Pair creation of bosons on a graph of six sites and seven bonds

The a are boson annihilation operators. Enclose the lowest eigenvalue E₀ of
  (a) H = 9a₁†a₁ + 9a₂†a₂ + 9a₃†a₃ + 9a₄†a₄ + 9a₅†a₅ + 9a₆†a₆ + (2a₁a₂ + 2a₁a₃ + 2a₂a₄ + 2a₃a₄ + 2a₃a₅ + 2a₄a₅ + 2a₄a₆ + h.c.)
  (b) H = 8a₁†a₁ + 8a₂†a₂ + 12a₃†a₃ + 12a₄†a₄ + 12a₅†a₅ + 12a₆†a₆ + (2a₁a₂ + a₁a₃ + 2a₂a₄ − 2a₃a₄ − 2a₃a₅ + 2a₄a₅ − 2a₄a₆ + h.c.)
  (c) H = 11a₁†a₁ + 11a₂†a₂ + 11a₃†a₃ + 11a₄†a₄ + 11a₅†a₅ + 11a₆†a₆ − (2a₁a₂ + 2a₁a₃ + 2a₂a₄ + 2a₃a₄ + 2a₃a₅ + 2a₄a₅ + 2a₄a₆ + h.c.)

Bounds are rounded outwards (lower ones down, upper ones up). Percentages come from the rounded numbers as printed.

(a) Write |A|² for A†A, and share each pair term between the squares of its two sites:
  |8a₁ + a₂† + a₃†|² = 2 + 64a₁†a₁ + a₂†a₂ + a₃†a₃ + (8a₁a₂ + 8a₁a₃ + a₃†a₂ + h.c.)
  |a₁† + 8a₂ + a₄†|² = 2 + a₁†a₁ + 64a₂†a₂ + a₄†a₄ + (8a₁a₂ + a₄†a₁ + 8a₂a₄ + h.c.)
  |a₁† + 8a₃ + a₄† + a₅†|² = 3 + a₁†a₁ + 64a₃†a₃ + a₄†a₄ + a₅†a₅ + (8a₁a₃ + a₄†a₁ + a₅†a₁ + 8a₃a₄ + 8a₃a₅ + a₅†a₄ + h.c.)
  |a₂† + a₃† + 8a₄ + a₅† + a₆†|² = 4 + a₂†a₂ + a₃†a₃ + 64a₄†a₄ + a₅†a₅ + a₆†a₆ + (a₃†a₂ + 8a₂a₄ + a₅†a₂ + a₆†a₂ + 8a₃a₄ + a₅†a₃ + a₆†a₃ + 8a₄a₅ + 8a₄a₆ + a₆†a₅ + h.c.)
  |a₃† + a₄† + 8a₅|² = 2 + a₃†a₃ + a₄†a₄ + 64a₅†a₅ + (a₄†a₃ + 8a₃a₅ + 8a₄a₅ + h.c.)
  |a₄† + 8a₆|² = 1 + a₄†a₄ + 64a₆†a₆ + (8a₄a₆ + h.c.)
Subtracting these from H with weights 1/8, 1/8, 1/8, 1/8, 1/8, 1/8 leaves R, where
  8R = −14 + 6a₁†a₁ + 6a₂†a₂ + 5a₃†a₃ + 4a₄†a₄ + 6a₅†a₅ + 7a₆†a₆ − (2a₄†a₁ + a₅†a₁ + 2a₃†a₂ + a₅†a₂ + a₆†a₂ + a₄†a₃ + a₅†a₃ + a₆†a₃ + a₅†a₄ + a₆†a₅ + h.c.).
Its quadratic part is diagonally dominant, hence nonnegative, so E₀ ≥ −7/4 = −1.75.

For an upper bound, take (10 − a₁†a₂† − a₁†a₃† − a₂†a₄† − a₃†a₄† − a₃†a₅† − a₄†a₅† − a₄†a₆†)|0⟩. With amplitudes v₀ and vᵢⱼ, pair couplings g and frequencies ω, the energy is 2v₀Σ gᵢⱼvᵢⱼ + Σ (ωᵢ + ωⱼ)vᵢⱼ² over the squared norm. So ⟨H⟩ = [20·(−14) + 18 + 18 + 18 + 18 + 18 + 18 + 18]/107 = −154/107 ≤ −1.4392.

Hence −1.75 ≤ E₀ ≤ −1.4392, a gap of 22% of the trial energy's depth below the vacuum (at 0). Numerically (uncertified) E₀ ≈ −1.6689, so the upper bound has 74% of the slack.

(b) Take
  |14a₁ + 2a₂† + a₃†|² = 5 + 196a₁†a₁ + 4a₂†a₂ + a₃†a₃ + (28a₁a₂ + 14a₁a₃ + 2a₃†a₂ + h.c.)
  |a₁† + 7a₂ + a₄†|² = 2 + a₁†a₁ + 49a₂†a₂ + a₄†a₄ + (7a₁a₂ + a₄†a₁ + 7a₂a₄ + h.c.)
  |a₁† + 22a₃ − 2a₄† − 2a₅†|² = 9 + a₁†a₁ + 484a₃†a₃ + 4a₄†a₄ + 4a₅†a₅ + (22a₁a₃ − 2a₄†a₁ − 2a₅†a₁ − 44a₃a₄ − 44a₃a₅ + 4a₅†a₄ + h.c.)
  |a₂† − a₃† + 11a₄ + a₅† − a₆†|² = 4 + a₂†a₂ + a₃†a₃ + 121a₄†a₄ + a₅†a₅ + a₆†a₆ − (a₃†a₂ − 11a₂a₄ − a₅†a₂ + a₆†a₂ + 11a₃a₄ + a₅†a₃ − a₆†a₃ − 11a₄a₅ + 11a₄a₆ + a₆†a₅ + h.c.)
  |−a₃† + a₄† + 11a₅|² = 2 + a₃†a₃ + a₄†a₄ + 121a₅†a₅ − (a₄†a₃ + 11a₃a₅ − 11a₄a₅ + h.c.)
  |−a₄† + 11a₆|² = 1 + a₄†a₄ + 121a₆†a₆ − (11a₄a₆ + h.c.)
Subtracting these from H with weights 1/28, 1/7, 1/44, 1/11, 1/11, 1/11 leaves R, where
  308R = −402 + 257a₁†a₁ + 236a₂†a₂ + 241a₃†a₃ + 180a₄†a₄ + 252a₅†a₅ + 280a₆†a₆ − (30a₄†a₁ − 14a₅†a₁ − 6a₃†a₂ + 28a₅†a₂ − 28a₆†a₂ − 28a₄†a₃ − 28a₅†a₃ + 28a₆†a₃ + 28a₅†a₄ − 28a₆†a₅ + h.c.).
Its quadratic part is diagonally dominant, hence nonnegative, so E₀ ≥ −201/154 ≥ −1.3052.

For an upper bound, take (14 − 2a₁†a₂† − a₁†a₃† − a₂†a₄† + a₃†a₄† + a₃†a₅† − a₄†a₅† + a₄†a₆†)|0⟩. So ⟨H⟩ = [28·(−15) + 16·4 + 20 + 20 + 24 + 24 + 24 + 24]/206 = −110/103 ≤ −1.0679.

Hence −1.3052 ≤ E₀ ≤ −1.0679, a gap of 22% of the trial energy's depth below the vacuum (at 0). Numerically E₀ ≈ −1.2053, so the upper bound has 58% of the slack.

(c) Take
  |10a₁ − a₂† − a₃†|² = 2 + 100a₁†a₁ + a₂†a₂ + a₃†a₃ − (10a₁a₂ + 10a₁a₃ − a₃†a₂ + h.c.)
  |−a₁† + 10a₂ − a₄†|² = 2 + a₁†a₁ + 100a₂†a₂ + a₄†a₄ − (10a₁a₂ − a₄†a₁ + 10a₂a₄ + h.c.)
  |−a₁† + 10a₃ − a₄† − a₅†|² = 3 + a₁†a₁ + 100a₃†a₃ + a₄†a₄ + a₅†a₅ − (10a₁a₃ − a₄†a₁ − a₅†a₁ + 10a₃a₄ + 10a₃a₅ − a₅†a₄ + h.c.)
  |−a₂† − a₃† + 10a₄ − a₅† − a₆†|² = 4 + a₂†a₂ + a₃†a₃ + 100a₄†a₄ + a₅†a₅ + a₆†a₆ + (a₃†a₂ − 10a₂a₄ + a₅†a₂ + a₆†a₂ − 10a₃a₄ + a₅†a₃ + a₆†a₃ − 10a₄a₅ − 10a₄a₆ + a₆†a₅ + h.c.)
  |−a₃† − a₄† + 10a₅|² = 2 + a₃†a₃ + a₄†a₄ + 100a₅†a₅ + (a₄†a₃ − 10a₃a₅ − 10a₄a₅ + h.c.)
  |−a₄† + 10a₆|² = 1 + a₄†a₄ + 100a₆†a₆ − (10a₄a₆ + h.c.)
Subtracting these from H with weights 1/10, 1/10, 1/10, 1/10, 1/10, 1/10 leaves R, where
  10R = −14 + 8a₁†a₁ + 8a₂†a₂ + 7a₃†a₃ + 6a₄†a₄ + 8a₅†a₅ + 9a₆†a₆ − (2a₄†a₁ + a₅†a₁ + 2a₃†a₂ + a₅†a₂ + a₆†a₂ + a₄†a₃ + a₅†a₃ + a₆†a₃ + a₅†a₄ + a₆†a₅ + h.c.).
Its quadratic part is diagonally dominant, hence nonnegative, so E₀ ≥ −7/5 = −1.4.

For an upper bound, take (11 + a₁†a₂† + a₁†a₃† + a₂†a₄† + a₃†a₄† + a₃†a₅† + a₄†a₅† + a₄†a₆†)|0⟩. So ⟨H⟩ = [22·(−14) + 22 + 22 + 22 + 22 + 22 + 22 + 22]/128 = −77/64 ≤ −1.2031.

Hence −1.4 ≤ E₀ ≤ −1.2031, a gap of 16% of the trial energy's depth below the vacuum (at 0). Numerically E₀ ≈ −1.3312, so the upper bound has 65% of the slack.